Weighted clusters for the spin-1 bilinear-biquadratic model on the line graph of the martini lattice, J = (1, 1, 1), b = 0.2

Spins 1 sit on the infinite line graph of the martini lattice (a site on each of its bonds, with two sites joined if those bonds meet). Its 2D cell has six sites (A1 to A3, B1 to B3), and A2(1,−1) is A2 shifted by (1,−1) cells. Each cell's twelve bonds form three symmetry classes:
class 1, J₁ = 1: A1–B1, A1–B2, A2–B1, A2–B3, A3–B2, A3–B3 (making hexagons)
class 2, J₂ = 1: B1–B2, B1–B3, B2–B3 (making triangles)
class 3, J₃ = 1: A1–A2(1,−1), A1–A3(0,−1), A2–A3(−1,0) (making triangles)
H = Σ J [Sᵢ·Sⱼ + b (Sᵢ·Sⱼ)²] counts each bond once, with b = 0.2 and ħ = 1. Bound the ground-state energy per site, e.

Bounds are rounded outwards (lower ones down, upper ones up). Gaps and percentages come from the printed numbers.

Let c₁, c₂, c₃ be the means of ⟨S·S⟩ over each class and q₁, q₂, q₃ those of ⟨(S·S)²⟩ over each class. Then e = c₁ + 0.5 c₂ + 0.5 c₃ + 0.2 q₁ + 0.1 q₂ + 0.1 q₃. One bond has S·S = −2, −1, 1 at total spin 0, 1, 2, with levels −1.2, −0.8, 1.2. Term by term, e ≥ −2 × 1.2 = −2.4000.

Any state bounds e from above. These repeat a unit along the given cell vectors, perhaps with commuting or disjoint gates on top, so that interval arithmetic can evaluate them on the infinite lattice.
optimized unit | repeated by | e ≤
six unentangled spins | (1,0) (0,1) | −0.3804
one 6-site cluster | (1,0) (0,1) | −0.6709
one 6-site cluster joined by one 3-site gate | (1,0) (0,1) | −0.7582

For Anderson's cluster bound, spread one cell's total couplings, 6 for c₁, 3 for c₂, 3 for c₃, 1.2 for q₁, 0.6 for q₂ and 0.6 for q₃, over the matching terms in a cluster, to make an operator W. Averaged over its symmetry copies, ⟨W⟩ = 6e in the ground state, so e ≥ λ/6 for its lowest eigenvalue λ. The weights can be tuned, and other terms added with weights that cancel over equivalent places, since neither changes that average. These are five of 35 clusters tried with tuned weights, each the best trade-off of bound and simplicity in its size range, except IV, picked as a weaker contrast:
I, a class-1 bond with three of its five neighbours: A1, B1, B2, B3, A3(0,−1)
II, A1 with its four neighbours and one further site: A1, B1, B2, B3, A3(0,−1), A2(1,−1)
III, A1 with its four neighbours and three further sites: A1, B1, B2, B3, A3(0,−1), A2(1,−1), A2, A3
IV, a class-2 bond with two of its four neighbours and four further sites: B1, B2, A2, A3, A2(1,0), A3(−1,0), A1(0,1), A1(−1,1)
V, A1 with two of its four neighbours and seven further sites: A1, B1, B2, B3, A2, A3, A2(1,0), A3(−1,0), A1(0,1), A1(−1,1)

The table has certified lower bounds on e, with the number of free weights in brackets. The gap is from a row's best bound to the best trial state's energy, relative to 1.2915, that state's depth below the infinite-temperature energy 8/15.
cluster | sites | bonds by class | equal weights | tuned weights | added pair terms | added four-site terms | gap | seconds
I | 5 | 2+3+1 | −1.3983 | −1.1797 (6) | none free | −1.1797 (7) | 33% | <0.1
II | 6 | 2+3+3 | −1.2488 | −0.9659 (4) | none free | none free | 16% | 0.1
III | 8 | 6+3+3 | −0.9974 | −0.8872 (8) | −0.8815 (12) | −0.8772 (27) | 9.2% | 1
IV | 8 | 2+1+6 | −1.7020 | −1.6257 (4) | −1.6257 (6) | −1.6257 (7) | 67% | 0.5
V | 10 | 6+3+6 | −0.9514 | −0.8721 (10) | −0.8708 (24) | not run | 8.7% | 23
On V, tuned weights close 41% of the gap from −0.9514 and added pair terms 0.67%. The 6 sites of II beat the 8 of IV by 0.6598.

Number the sites of V from 1 to 10. Each row's terms share its weight evenly.
for | terms | equal weight | mean in a ground state of that W | tuned weight
c₁ | 1–2, 1–3 | 2 | −0.928 | 1.128
c₁ | 2–5, 3–6 | 2 | −0.629 | 2.351
c₁ | 4–5, 4–6 | 2 | −0.914 | 2.521
c₂ | 2–3 | 1 | −0.678 | 0.885
c₂ | 2–4, 3–4 | 2 | −0.446 | 2.115
c₃ | 5–8, 6–7 | 1 | −0.741 | 1.365
c₃ | 5–10, 6–9 | 1 | −0.741 | 1.365
c₃ | 7–9, 8–10 | 1 | −1.000 | 0.27
q₁ | 1–2, 1–3 | 0.4 | 1.256 | 0.073
q₁ | 2–5, 3–6 | 0.4 | 1.474 | 0.482
q₁ | 4–5, 4–6 | 0.4 | 1.612 | 0.645
q₂ | 2–3 | 0.2 | 1.222 | 0.253
q₂ | 2–4, 3–4 | 0.4 | 1.404 | 0.347
q₃ | 5–8, 6–7 | 0.2 | 1.358 | 0.447
q₃ | 5–10, 6–9 | 0.2 | 1.358 | 0.448
q₃ | 7–9, 8–10 | 0.2 | 1.000 | −0.295
Equal weights let c₁ be −0.928 on 1–2 but −0.629 on the equivalent 2–5. Tuning gives these two terms the weights 0.56 and 1.2, and both means become −0.749 in a mixture of the tuned W's lowest states. For total Sᶻ = 0, 1, 2, 3, 4, W's lowest levels are −5.2332, −5.2323, −5.2314, −5.1527, −4.9283, and no other sector goes below the least of them. With these rounded weights, interval Cholesky factorization proves W ≥ −5.2332, so e ≥ −0.8722. The table's −0.8721 comes from a separate certificate, with the weights tuned to seven decimals.

That optimum still tells apart operators that the lattice makes equivalent. Added terms equalize the set below, the best of up to four tried, using one of the 14 further free weights.
added terms | mean beforehand | weight
S·S on 1–5, 1–6 | −0.254 | −0.1283
S·S on 5–6 | −0.172 | 0.1283
The 16 earlier weights are now 1.1524, 2.2742, 2.5734, 0.8508, 2.1492, 1.3656, 1.3657, 0.2687, 0.0893, 0.5522, 0.5585, 0.2034, 0.3966, 0.448, 0.4488, −0.2968. With this rounding, W ≥ −5.2270, so e ≥ −0.8712, a gain of 0.001. The table's −0.8708 comes from a separate certificate, with all 24 free weights tuned to seven decimals.

The best lower bound is the table's entry for V with added pair terms, whose certificate isn't printed. So −0.8708 ≤ e ≤ −0.7582, which is 0.3778 to 0.4904 below the unentangled state's −0.3804. Diagonalizing 12 sites with periods (1,0) (1,−2) gives an uncertified −0.8619.
uncertified mean | optimum of cluster V | best trial state | difference × coefficient in e
c₁ | −0.7490 | −0.6905 | 0.0585
c₂ | −0.6205 | −0.6453 | −0.0124
c₃ | −0.7451 | −0.6401 | 0.0525
q₁ | 1.4365 | 1.4578 | 0.0043
q₂ | 1.3493 | 1.3767 | 0.0027
q₃ | 1.3883 | 1.4575 | 0.0069
The last column adds up to 0.1125, which differs from cluster V's gap of 0.1126 owing to rounding.

Retuning cluster III, without added terms, at other values of b gives these bounds, beside some of its uncertified means:
b | e ≥ | q₁ | q₂ | q₃
−0.4 | −3.0761 | 2.39 | 2.24 | 2.30
−0.2 | −2.1717 | 2.14 | 2.02 | 2.09
0 | −1.4755 | 1.59 | 1.49 | 1.52
0.4 | −0.3468 | 1.31 | 1.30 | 1.28
0.6 | 0.1561 | 1.23 | 1.23 | 1.20
1 | 1.0962 | 1.14 | 1.14 | 1.12
Used as a trial state at another b, the original ground state has energy e + (q₁ + 0.5 q₂ + 0.5 q₃)(b − 0.2), which can't be below that row's bound. Since e ≤ −0.7582, b = 1 gives q₁ + 0.5 q₂ + 0.5 q₃ ≥ (1.0962 + 0.7582)/0.8 ≥ 2.318 and b = −0.2 gives q₁ + 0.5 q₂ + 0.5 q₃ ≤ (−2.1717 + 0.7582)/(−0.4) ≤ 3.534.